Two qubits with YY coupling, and one mode with transverse coupling

With Pauli matrices X, Y, Z and an untruncated oscillator a, in units of a's quantum,
H = Z₁ + Z₂ − 0.5Y₁Y₂ + a†a + 0.4(X₁ + X₂)(a + a†).
Bound the ground energy E from below, by sums of squares and by constraints on the ground state's moments.

Bounds are rounded outwards (lower ones down, upper ones up). Gaps and percentages come from the printed numbers, unless stated otherwise.

H is real and commutes with Z₁Z₂(−1)^(a†a) and the relabelling (2 → 1, 1 → 2). A Ritz state with up to 8 quanta gives E ≤ −2.17324810, which is S ≈ 0.112 below the uncoupled level at −2.0616. Dropping the square A†A with A = 0.4(X₁ + X₂) + a leaves −0.32 + Z₁ + Z₂ − 0.32X₁X₂ − 0.5Y₁Y₂, so E ≥ −2.3281, a gap of 1.4 S.

Any other squares A†A may be dropped too, if what remains acts on the qubits alone. Letting A combine a, a† and qubit operators of the same symmetry gives −2.1743, closing 99% of that gap. Further terms in A, the best pair first, with the runners-up in brackets:
X₁X₂a and X₁X₂a†: −2.17346, 99.9% closed (in their place, the pair with Z₁Z₂a would reach about −2.17359 and that with Y₁Y₂a −2.17375).

Pruned and rounded, such a certificate is H = R + Σ Qᵢⱼvᵢ†vⱼ, with Q positive semidefinite and given by its lower triangle:
v = (X₁ + X₂, i(Y₁ + Y₂), i(Y₁Z₂ + Z₁Y₂), a, a†),
Q = [0.28; −0.231, 0.216; −0.052, 0.048, 0.012; 0.287, −0.116, −0.026, 0.932; 0.113, −0.116, −0.026, 0, 0.068].
Expanding reproduces H's terms with oscillators, here up to adjoints and relabelling:
X₁a: 0.287 + 0.113 = 0.4
a†a: 0.932 + 0.068 = 1
iY₁a: 0.116 − 0.116 = 0
iY₁Z₂a: 0.026 − 0.026 = 0
What remains is R = −1.084 + 0.442(Z₁ + Z₂) − 0.584X₁X₂ − 0.724Y₁Y₂ − 0.208Z₁Z₂, whose lowest eigenvalue gives E ≥ −2.188. This short version closes 90% of the first gap.

Allowing every A that is linear in the oscillator is the same as minimizing ⟨H⟩ over moments of degree 2 with all ⟨A†A⟩ ≥ 0, and gives −2.173264. An eigenstate also has ⟨[H, O]⟩ = 0, which that optimum violates. For example, with shares from unrounded bounds:
[H, X₁X₂a²] = −0.8(X₁a + X₂a) − 2X₁X₂a² + 2i(X₁Y₂a² + Y₁X₂a²) has the mean −4.2e-4. Imposed alone, it closes under 1% of what is left.
A ground state has ⟨O†[H, O]⟩ ≥ 0 as well, since O cannot lower its energy. One case limits the fourth moment:
O = a²: ⟨0.8(X₁a†²a + X₂a†²a) + 2a†²a²⟩ ≤ 0.

In the table O runs over the products whose commutator fits the degree, and ⟨Oᵢ†[H, Oⱼ]⟩ is a positive matrix.
constraints | moments | lower bound | gap/S | time
degree 2: squares | 19 | −2.173264 | 1.4e-4 | 10 ms
and [H, O] | 19 | −2.1732554 | 6.5e-5 | 20 ms
and O†[H, O] | 19 | −2.1732554 | 6.5e-5 | 40 ms
degree 4: squares alone | 44 | −2.173264 | 1.4e-4 | 30 ms
and O†[H, O] for O = a² | 44 | −2.1732502 | 1.9e-5 | 30 ms
and [H, O] | 44 | −2.17324907 | 8.7e-6 | 40 ms
and O†[H, O] | 44 | −2.17324812* | 1.8e-7 | 80 ms
*Proved, but the solver was too inaccurate to tell whether these constraints give more.
Squares of degree 4 alone gain nothing, as their quartic terms cannot cancel. The solver's residuals are bounded with the ground state's ‖aᵏψ‖ ≤ 0.8ᵏ, which follows from taking those powers for O. Maximizing ⟨H⟩ under the last row's constraints gives E ≤ −2.1732481 with no trial state.

With ⟨H⟩ held below the Ritz bound, the sixth row encloses these moments of the equal mixture of ground states:
moment | first row's optimum (uncertified) | proved
⟨Z₁⟩ | −0.935 | [−0.9348, −0.9347]
⟨Y₁Y₂⟩ | 0.211 | [0.2110, 0.2111]
⟨X₁a⟩ | −0.166 | [−0.1660, −0.1659]
⟨a²⟩ | 0.133 | [0.1327, 0.1328]
⟨a†a⟩ | 0.067 | [0.0672, 0.0673]